Ground-state positivity for a multi-spin Ising model in a transverse field on a triangular prism

Each site has a spin ½ with Pauli matrices X, Y, Z, and a string is a product of these. Without a trial state, bound ⟨O⟩ from below in every ground state, for
  (a) H = −Z₁Z₂Z₃ − 3Z₁Z₂Z₄Z₅ − 3Z₁Z₃Z₄Z₆ − 3Z₂Z₃Z₅Z₆ − Z₄Z₅Z₆ − 4X₁ − 4X₂ − 4X₃ − 4X₄ − 4X₅ − 4X₆
    O = X₁
  (b) H = Z₁Z₂Z₃ + Z₁Z₂Z₄Z₅ + Z₁Z₃Z₄Z₆ + Z₂Z₃Z₅Z₆ + Z₄Z₅Z₆ − 3X₁ − 3X₂ − 3X₃ − 3X₄ − 3X₅ − 3X₆
    O = X₁

Lower bounds are rounded down. Percentages come from the rounded numbers as printed.

(a) No operator A can lower a ground state's energy E₀, so ⟨A†[H, A]⟩ = ⟨A†(H − E₀)A⟩ ≥ 0. Write Re for the Hermitian part. Squares have nonnegative means in any state. Take
  A₁ = 2Z₁ − iY₁
    [H, A₁] = 2X₁Z₂Z₃ + 6X₁Z₂Z₄Z₅ + 6X₁Z₃Z₄Z₆ + 16iY₁ − 8Z₁
    Re(A₁†[H, A₁]) = −32 + 2Z₁Z₂Z₃ + 6Z₁Z₂Z₄Z₅ + 6Z₁Z₃Z₄Z₆ + 40X₁
  A₂ = 9Y₁ + 4iZ₁ − iX₁Z₂Z₃ − 3iX₁Z₂Z₄Z₅ − 3iX₁Z₃Z₄Z₆
    A₂†A₂ = 116 − 72X₁ − 18Z₁Z₂Z₃ − 54Z₁Z₂Z₄Z₅ − 54Z₁Z₃Z₄Z₆ + 6Z₃Z₄Z₅ + 6Z₂Z₄Z₆ + 18Z₂Z₃Z₅Z₆
Let W = 9Re(A₁†[H, A₁]) + A₂†A₂, and compare it with O term by term:
operator | coefficient in W | in 288·O
X₁ | 9·40 − 72 = 288 | 288
Z₁Z₂Z₃ | 9·2 − 18 = 0 | 0
Z₁Z₂Z₄Z₅ | 9·6 − 54 = 0 | 0
Z₁Z₃Z₄Z₆ | 9·6 − 54 = 0 | 0
Z₃Z₄Z₅ | 6 | 0
Z₂Z₄Z₆ | 6 | 0
Z₂Z₃Z₅Z₆ | 18 | 0
1 | 9·(−32) + 116 = −172 | 0
So 288·O = W + 172 − 6Z₃Z₄Z₅ − 6Z₂Z₄Z₆ − 18Z₂Z₃Z₅Z₆. As ⟨W⟩ ≥ 0 and no string's mean exceeds 1 in size, ⟨O⟩ ≥ (172 − 6 − 6 − 18)/288 = 71/144 ≥ 0.4930.

Numerically (uncertified) the mean is 0.947, of which the bound proves 52%.

(b) Take
  A₁ = 4Z₁ − 3iY₁
    [H, A₁] = −6X₁Z₂Z₃ − 6X₁Z₂Z₄Z₅ − 6X₁Z₃Z₄Z₆ + 24iY₁ − 18Z₁
    Re(A₁†[H, A₁]) = −144 − 18Z₁Z₂Z₃ − 18Z₁Z₂Z₄Z₅ − 18Z₁Z₃Z₄Z₆ + 150X₁
  A₂ = 9Z₁ − 6iY₁ + 2Z₂Z₃ + 2Z₂Z₄Z₅ + 2Z₃Z₄Z₆
    A₂†A₂ = 129 − 108X₁ + 36Z₁Z₂Z₃ + 36Z₁Z₂Z₄Z₅ + 36Z₁Z₃Z₄Z₆ + 8Z₃Z₄Z₅ + 8Z₂Z₄Z₆ + 8Z₂Z₃Z₅Z₆
Let W = 2Re(A₁†[H, A₁]) + A₂†A₂:
operator | in W | in 192·O
X₁ | 2·150 − 108 = 192 | 192
Z₁Z₂Z₃ | 2·(−18) + 36 = 0 | 0
Z₁Z₂Z₄Z₅ | 2·(−18) + 36 = 0 | 0
Z₁Z₃Z₄Z₆ | 2·(−18) + 36 = 0 | 0
Z₃Z₄Z₅ | 8 | 0
Z₂Z₄Z₆ | 8 | 0
Z₂Z₃Z₅Z₆ | 8 | 0
1 | 2·(−144) + 129 = −159 | 0
So 192·O = W + 159 − 8Z₃Z₄Z₅ − 8Z₂Z₄Z₆ − 8Z₂Z₃Z₅Z₆. Thus ⟨O⟩ ≥ (159 − 8 − 8 − 8)/192 = 45/64 ≥ 0.7031.

Numerically the mean is 0.988, of which the bound proves 71%.